Sum-rule bounds on the π polarizability of p-xylylene

p-Xylylene, C₈H₈, is the planar ring C(CH₂)–CH–CH–C(CH₂)–CH–CH, numbered 1 to 6 in that order, with C7 on C1 and C8 on C4. The ring atoms lie on a circle in the yz plane, with z pointing from its centre to C1 and numbers increasing from +z towards +y, and outside bonds are radial (120° angles within substituents). Its bonds, and their symmetric copies, are C1–C2 = 1.46, C2–C3 = 1.36, C1–C7 = 1.36 and C–H = 1.09 Å. Ĥ is the Coulomb Hamiltonian of 8 π electrons (48 more are frozen) in 8 orbitals: π₁² π₂² π₃² π₄² of Hartree–Fock (RHF) in cc-pVDZ, and the 4 virtual π combinations closest to the STO-3G space. Its rounded integrals define a finite-basis problem, not the continuum one. Energies are in Eh, with totals counted from E(RHF) = −307.572 Eh. The Fock levels are π₁ −0.508 (17% each on C1 and C4), π₂ −0.406 (25% each on C1 and C4), π₃ −0.363, π₄ −0.267 (27% each on C7 and C8), π₅ 0.145 (25% each on C7 and C8), π₆ 0.267, π₇ 0.329 (27% each on C1 and C4) and π₈ 0.476 (18% each on C1 and C4). Percentages are uncertified weights of orbitals on atoms and, below, of vectors in excitations i → a of the RHF determinant (only the largest are listed).

ψ is the lowest of 480 ¹Ag states (in D₂h). An excited state n, at ω above it, has strength s = |⟨n|Z|ψ⟩|², where Z sums the electrons' coordinates. Bound α_zz = 2Σs/ω, and likewise α_yy, in atomic units, from the sums m_k = Σsωᵏ, which are expectation values in ψ, and a sharp floor under ω. Bounds are rounded outwards. Widths are taken from the printed bounds; other table entries, intermediate steps and diagnostics use unrounded values.

Z takes ψ into 444 excited ¹B₁u states, as 68% π₄ → π₅, 15% π₃ → π₆ and 4.5% π₂ → π₇. The lowest (89% π₄ → π₅) has ω ≥ Δ = 0.321. Both ψ and Δ come from an untimed diagonalization, and are then verified. The sums are m₀ = 11.1139, m₁ = 4.09583, m₂ = 1.58188 and m₃ = 0.651338. Putting every ω at Δ gives Unsöld's α_zz ≤ 2m₀/Δ = 22.228/0.321 ≈ 69.3. The mean is a₁ = m₁/m₀ = 0.36853, so by convexity α_zz ≥ 22.228/0.36853 ≈ 60.3. With the variance b₁² = m₂/m₀ − a₁² ≈ 0.00652, the worst case is a 2×2 matrix with elements a₁, b₁ and a* that has one level at Δ. That needs a* = 0.321 + 0.00652/(0.36853 − 0.321) ≈ 0.458, so α_zz ≤ 22.228/(0.36853 − 0.00652/0.4581) ≈ 62.8. From m₃ the true element is a₂ ≈ 0.5753, and 22.228/(0.36853 − 0.00652/0.5753) ≈ 62.22 is a lower bound again. In general the sums through m_2k fix k Lanczos steps, and α_zz = 2m₀/(a₁ − b₁²/(a₂ − b₂²/…)). As the derivatives of 1/ω alternate in sign, this is too low when cut off after a_k (Gauss), and too high when closed by the a* that puts a pole at Δ (Radau):
k | a_k | b_k | a* | α_zz ≥ | ≤ | width/middle
1 | 0.3685 | 0.08073 | 0.4581 | 60.3 | 62.8 | 4.1%
2 | 0.5753 | 0.2461 | 0.8376 | 62.22 | 62.52 | 0.48%
3 | 0.9766 | 0.3145 | 1.033 | 62.465 | 62.496 | 0.050%
4 | 1.242 | 0.4002 | 1.088 | 62.4901 | 62.4939 | 0.0061%

The 4 steps take 2 ms. At k = 2, Gauss puts the rounded strengths 9.94 at 0.341 and 1.18 at 0.603, and Radau 7.80 at 0.321, 3.27 at 0.472 and 0.05 at 0.988. The uncertified spectrum's main lines are 7.71 at 0.321 (89% π₄ → π₅), 3.09 at 0.460 (77% π₃ → π₆) and 0.0874 at 0.513 (27% π₁ → π₅). Radau's pole at Δ gives 78% of its bound, and the real level 77% of α_zz. The upper side has 6.4% of the unrounded slack. The oscillator strengths sum to 2m₁ = 8.19, against 8 active electrons.

Y takes ψ into 420 excited ¹B₂u states, as 44% π₃ → π₇ and 42% π₂ → π₆. The lowest (17% π₂ → π₆) has ω ≥ Δ = 0.328. Here m₀ = 1.963, so α_yy ≤ 3.927/0.328 ≈ 12.0, and then:
k | a_k | b_k | a* | α_yy ≥ | ≤ | width/middle
1 | 0.5089 | 0.06195 | 0.3492 | 7.71 | 7.89 | 2.3%
2 | 0.9160 | 0.3380 | 0.5296 | 7.780 | 7.800 | 0.26%
3 | 1.143 | 0.3715 | 0.5530 | 7.7879 | 7.7906 | 0.035%

By each table's last row, the difference α_zz − α_yy lies in [54.6995, 54.7060], and its sign is settled at k = 1. At a frequency ν < 0.321, 2/ω becomes 1/(ω − ν) + 1/(ω + ν). At k = 4, the ν² coefficient of α_zz lies in [531.87, 532.36], and α_zz(ν) in:
ν | k = 1 | k = 2 | k = 4
0.096 | [64.7, 68.3] | [67.35, 67.89] | [67.8390, 67.8490]
0.19 | [82.1, 92.4] | [88.9, 91.4] | [91.175, 91.260]
0.29 | [158, 297] | [216, 287] | [277.9, 284.7]